Cutting planes from counting electrons and coupling spins: 7 electrons in 7 orbitals of BeO⁺ at 2.70 Å

BeO⁺, with its nuclei 2.70 Å apart along z. We keep 7 electrons in 7 atom-centred combinations of ROHF/cc-pVDZ orbitals of the doublet, and freeze the other 4. They are 1 = s(Be), 2 = p(O→Be), 3 = s(O), 4 = px(O), 5 = py(O), 6 = sp(Be), 7 = py(Be).

H = Σ h_pq E_pq + ½ Σ (pq|rs)(E_pq E_rs − δ_qr E_ps), where E_pq = a_p†a_q + b_p†b_q, and a and b annihilate up and down electrons. Our bounds are for this finite model, defined by these rounded integrals, with h_pq = h_qp, (pq|rs) = (qp|rs) = (rs|pq) and all others zero. Repulsion integrals under 2 were replaced by their mean field. All energies are in millihartree.
h11 = −2002, h22 = −4562, h33 = −5215, h44 = −4566, h55 = −4629, h66 = −1594, h77 = −1606, h12 = 46, h13 = −75, h16 = 242, h23 = −119, h26 = 41, h36 = 109, h57 = 17
(11|11) = 392, (11|22) = 239, (11|33) = 223, (11|44) = 224, (11|55) = 224, (11|66) = 333, (11|77) = 351, (22|22) = 802, (22|33) = 768, (22|44) = 723, (22|55) = 736, (22|66) = 187, (22|77) = 189, (33|33) = 811, (33|44) = 778, (33|55) = 792, (33|66) = 176, (33|77) = 180, (44|44) = 808, (44|55) = 740, (44|66) = 177, (44|77) = 181, (55|55) = 838, (55|66) = 177, (55|77) = 181, (66|66) = 391, (66|77) = 331, (77|77) = 366
(12|12) = 4, (16|16) = 55, (17|17) = 70, (23|23) = 152, (24|24) = 41, (25|25) = 42, (26|26) = 3, (34|34) = 158, (35|35) = 161, (45|45) = 41, (67|67) = 24
(11|12) = 6, (11|13) = −9, (11|16) = −36, (11|23) = 30, (11|26) = −5, (11|36) = 6, (22|12) = −21, (22|13) = 5, (22|16) = −52, (22|23) = 30, (22|36) = −10, (22|57) = −6, (33|12) = −24, (33|13) = 7, (33|16) = −46, (33|23) = −17, (33|26) = 4, (33|36) = −11, (33|57) = −7, (44|12) = −20, (44|13) = 5, (44|16) = −47, (44|23) = 10, (44|26) = 2, (44|36) = −10, (44|57) = −6, (55|12) = −21, (55|13) = 5, (55|16) = −47, (55|23) = 10, (55|26) = 3, (55|36) = −10, (55|57) = −8, (66|12) = 5, (66|13) = −5, (66|16) = 31, (66|23) = 21, (66|26) = 3, (66|36) = 9, (77|12) = 3, (77|13) = −7, (77|16) = 4, (77|23) = 20, (77|36) = 7
(12|16) = −3, (12|23) = 7, (12|26) = −3, (13|16) = 2, (13|23) = −9, (14|34) = 3, (15|25) = −2, (15|35) = 2, (16|23) = −10, (16|26) = 7, (16|36) = 2, (17|25) = 3, (17|35) = 7, (17|37) = −3, (17|56) = −2, (17|67) = 15, (23|26) = −7, (23|36) = 4, (24|34) = 11, (25|35) = 11, (34|46) = −4, (35|37) = −3, (35|56) = −3, (35|67) = −2

How far can a lower bound on the energy E of the lowest doublet be raised by linear inequalities that can be derived by hand, with no new matrix conditions? The variational 2-RDM (two-electron reduced density matrix) lower bound, or bootstrap, is a semidefinite program. Its unknowns are the one- and two-body moments (expectation values), and it minimizes ⟨H⟩ under conditions that the true state meets. The moments that it finds, the minimizer, need not be those of any state. They can be taken real, and averaged over spin rotations and the changes of orbitals' signs that leave H unchanged. For an open shell, averaging over rotations makes the program smaller but the bound weaker. We start with the sum rules ⟨N⟩ = 7, ⟨E_pq N⟩ = 7⟨E_pq⟩ and ⟨S²⟩ = ¾, and with ⟨O†O⟩ ≥ 0 for every O that removes two electrons (the P condition), adds two (Q) or moves one (G). At each step we try several further conditions, and keep the cheapest that gains at least nine tenths as much as the best.

For orbital 1, say, α1 = a1†a1, β1 = b1†b1, n1 = E11, m1 = 2 − n1, q1 = n1 − 1, S1 is its spin, and s1 and d1 project on single and double occupation. A configuration lists the number of electrons in each orbital. The upper bound comes from a truncated configuration-interaction (CI) trial state, here CI in the configurations 1221100, 0221110, 1121110, 1211110, 2121100, 2211100, 0121120 and 1221001, at −18702.723. Its main configurations, with their weights rounded down, are 1221100 78.2%, 0221110 13.9%, 1121110 5.0%, 1211110 1.1%, 2121100 1.1%, 2211100 0.18%. We build several such states with the help of full CI, which is affordable here, and pick one with a small error. Full CI also guides the search, by showing how much is left to gain. Numbers are computed in floating point unless they are called proved. Proved bounds are rounded outwards. Unproved energies and gains can be off by 1 in their last digit, as we round them so that they add up. Working uses the printed numbers, an expectation value given without working uses the unrounded moments, and a 0 may be a small number rounded.

Step 1. P, Q and G give −18711.233, which leaves a gap of 8.510. We show a few of the moments, rounded, in units of 10⁻⁴. We mostly pick ones that differ a lot from the trial state's, or that a test below depends on.
moment | meaning | trial state | minimizer
m2 | holes in p(O→Be) | 639 | 5187
q1 | excess electrons in s(Be) | −1280 | −497
s1 | s(Be) singly occupied | 8457 | 8220
q1n7 | excess electrons in s(Be) times electrons in py(Be) | 0 | −91
S1·S2 | spin correlation of s(Be) and p(O→Be) | −220 | −2944
E12 | an electron from p(O→Be) to s(Be) | 1923 | 3443
E32 | an electron from p(O→Be) to s(O) | −289 | 72
Against the trial state, the minimizer changes the terms of H that move no electrons by +7.65. Among the others, it saves most on moving an electron from p(O→Be) to s(Be) (−20.59).

To find the numbered tests, we scan thousands of simple inequalities at the minimizer, and pick a few that it breaks, favouring short ones with a large estimated gain.

(1) Let T = S1 + S6, the spin of s(Be) and sp(Be), and R = S − T. They must couple to spin ½, so T·S = ½(S² + T² − R²) is 0 if T² = 0, and otherwise has these ranges: T² = ¾, −¼ to ¾; T² = 2, −½ to 1. So 1 + 2 T² + 10 T·S ≥ 0.
⟨T²⟩ = ⟨¾ s1 + ¾ s6 + 2 S1·S6⟩ = ¾(8220) + ¾(1801) + 2(85) ≈ 7686
⟨T·R⟩ = ⟨S1·S2 + S1·S3 + S1·S4 + S1·S5 + S1·S7 + S2·S6 + S3·S6 + S4·S6 + S5·S6 + S6·S7⟩ = −2944 + (−33) + (−3589) + (−2632) + 3 + (−228) + (−91) + (−897) + (−633) + 0 = −11044
With T·S = T² + T·R, ⟨1 + 2 T² + 10 T·S⟩ = ⟨1 + 12 T² + 10 T·R⟩ = 10000 + 12(7686) + 10(−11044) = −8208, which is impossible. The trial state gives 681.

(2) X = α1 + β1 + α6 + β6 + α7 − 1 takes integer values, so X(X − 1) ≥ 0.
⟨½X(X − 1)⟩ = ⟨1 − α1 − β1 − α6 − β6 − α7 + α1β1 + α1α6 + β1α6 + α1β6 + β1β6 + α1α7 + β1α7 + α6β6 + α6α7 + β6α7⟩ = 10000 − 4752 − 4752 − 946 − 946 − 54 + 642 + 166 + 109 + 109 + 166 + 5 + 3 + 46 + 1 + 1 = −202, which is impossible. The trial state gives 0.

(3) While s(Be) holds one electron, the other orbitals have spin 0 or 1, to make ½ in all. Then S1·S = ½(S² + S1² − (S − S1)²) is ¾ or −¼. So S1·S ≥ −¼ s1.
⟨S1·S⟩ = ⟨¾ s1 + S1·S2 + S1·S3 + S1·S4 + S1·S5 + S1·S6 + S1·S7⟩ = ¾(8220) + (−2944) + (−33) + (−3589) + (−2632) + 85 + 3 = −2945
⟨¼ s1 + S1·S⟩ = ¼(8220) + (−2945) = −890, which is impossible. The trial state gives 16.1.

A triangle inequality says that the probabilities of an occupation pattern on three spin orbitals and of its opposite have a nonnegative sum.
A condition's cost is its number of Lagrange multipliers: one for an equation or inequality, and r(r + 1)/2 for each spin block with r rows, which makes 3724 for P, Q and G. Its gain is the rise in the bound when we add it and solve again.
condition | cost | gain
(1) alone | 1 | 2.742
(2) alone | 1 | 0.903
(3) alone | 1 | 0.819
(3) for every choice of orbitals | 7 | 2.915
(1) for every choice of orbitals | 21 | 2.742
(2) for every choice of orbitals | 105 | 0.903
all triangle inequalities | 728 | 0.009
We keep (1) alone, and the gap falls to 5.768.

Step 2.
moment | meaning | trial state | minimizer
q1 | excess electrons in s(Be) | −1280 | −1074
S1·S2 | spin correlation of s(Be) and p(O→Be) | −220 | −1469
S1·S5 | spin correlation of s(Be) and py(O) | −4142 | −2108
S5·S7 | spin correlation of py(O) and py(Be) | 0 | −32
E12 | an electron from p(O→Be) to s(Be) | 1923 | 2793

(4) X = q1 + n6 + n7, the electrons in s(Be), sp(Be) and py(Be) less 1, takes integer values, so X² ≥ X.
⟨X⟩ = ⟨q1 + n6 + n7⟩ = −1074 + 2106 + 63 = 1095
⟨X²⟩ = ⟨1 + n6 + n7 − s1 + 2 d6 + 2 d7 + 2 q1n6 + 2 q1n7 + 2 n6n7⟩ = 10000 + 2106 + 63 − 8376 + 2(21) + 2(12) + 2(−1404) + 2(−47) + 2(1) = 959
⟨½X(X − 1)⟩ = ½(959) − ½(1095) = −68, which is impossible. The trial state gives 0.

(5) W = 3 S5·S7 + 2 S4·S7 vanishes unless py(Be) has an unpaired electron. If only orbital 5 has one too, W ≥ −9/4, and if only 4 has, W ≥ −3/2. If both have, W is 5/4 in the quartet and −5/4 ± ½√7 in the doublets. So, rounding down, W ≥ −(21/8) s7.
⟨(21/8) s7 + 3 S5·S7 + 2 S4·S7⟩ = (21/8)(39) + 3(−32) + 2(−36) ≈ −66, which is impossible. The trial state gives 11.6. Mixing in 66/77.6 ≈ 85% of the trial state would repair it, so alone it can close at most that much of the gap.

(6) X = q1 + n6, the electrons in s(Be) and sp(Be) less 1, takes integer values, so X² ≥ X.
⟨X⟩ = ⟨q1 + n6⟩ = −1074 + 2106 = 1032
⟨X²⟩ = ⟨1 + n6 − s1 + 2 d6 + 2 q1n6⟩ = 10000 + 2106 − 8376 + 2(21) + 2(−1404) = 964
⟨½X(X − 1)⟩ = ½(964) − ½(1032) = −34, which is impossible. The trial state gives 0.

condition | cost | gain
(4) alone | 1 | 0.176
(5) alone | 1 | 0.036
(6) alone | 1 | 0.035
(3) for every choice of orbitals | 7 | 0.173
(6) for every choice of orbitals | 21 | 0.035
(4) for every choice of orbitals | 35 | 0.176
(2) for every choice of orbitals | 105 | 0.124
(5) for every choice of orbitals | 210 | 0.036
all triangle inequalities | 728 | 0.004
The last addition has cut the gain of (3) for every choice of orbitals from 2.915 to 0.173. We keep (4) alone, and the gap falls to 5.592.

Step 3.
moment | meaning | trial state | minimizer
q4 | excess electrons in px(O) | 0 | 2003
q5 | excess electrons in py(O) | −4 | 430
s4 | px(O) singly occupied | 10000 | 7975
S1·S2 | spin correlation of s(Be) and p(O→Be) | −220 | −1764
E12 | an electron from p(O→Be) to s(Be) | 1923 | 2980

(7) X = q4 + q5, the electrons in px(O) and py(O) less 2, takes integer values, so X² ≥ X.
⟨X⟩ = ⟨q4 + q5⟩ = 2003 + 430 = 2433
⟨X²⟩ = ⟨2 − s4 − s5 + 2 q4q5⟩ = 20000 − 7975 − 9534 + 2(−198) = 2095
⟨½X(X − 1)⟩ = ½(2095) − ½(2433) = −169, which is impossible. The trial state gives 3.7.

condition | cost | gain
(7) alone | 1 | 0.273
(3) for every choice of orbitals | 7 | 0.170
(7) for every choice of orbitals | 21 | 0.273
(2) for every choice of orbitals | 105 | 0.000
all triangle inequalities | 728 | 0.000
We keep (7) alone, and the gap falls to 5.319.

One more scan finds no promising inequality that differs much from the earlier tests, so we stop.

Erdahl's T1 condition is ⟨O†O + OO†⟩ ≥ 0 for any sum O of products of three annihilators. The three-body terms cancel. T2 is like T1, but for products of a creator followed by two annihilators. T2′ extends T2 by letting each of its two squares add its own single annihilators, on any of the same orbitals, to O.
These three additions cost 3, and close 37% of the gap. Leaving out each addition in turn would lose 0.580, 0.394 and 0.273. For comparison, P, Q and G would leave 6.085 with all of T1 at a cost of 6958, or 1.827 with all of T2′ at a cost of 74781. On top of all of T2′, our inequalities would add next to nothing.

For the member of the multiplet with Sz = S, which S₊ annihilates, instead of the average over rotations, P, Q and G alone would cost 10675 and leave an energy gap of 3.848.

For the conditions that we kept, the Lagrange multipliers write H as a constant plus terms with nonnegative expectation values (a sum-of-squares certificate, too long to print). Rounding them and the trial state, checking in exact arithmetic and rounding the result outwards proves −18708.042 ≤ E ≤ −18702.723.
Evaluating the certificate in the trial state shows where the remaining gap is, rounded so as to add up: 1.183 in P, 0.676 in Q, 3.164 in G, 0.284 in (1) and 0.012 in (7). The other condition has under 0.001. Full CI gives −18704.389, so 1.666 of the gap is the trial state's own error.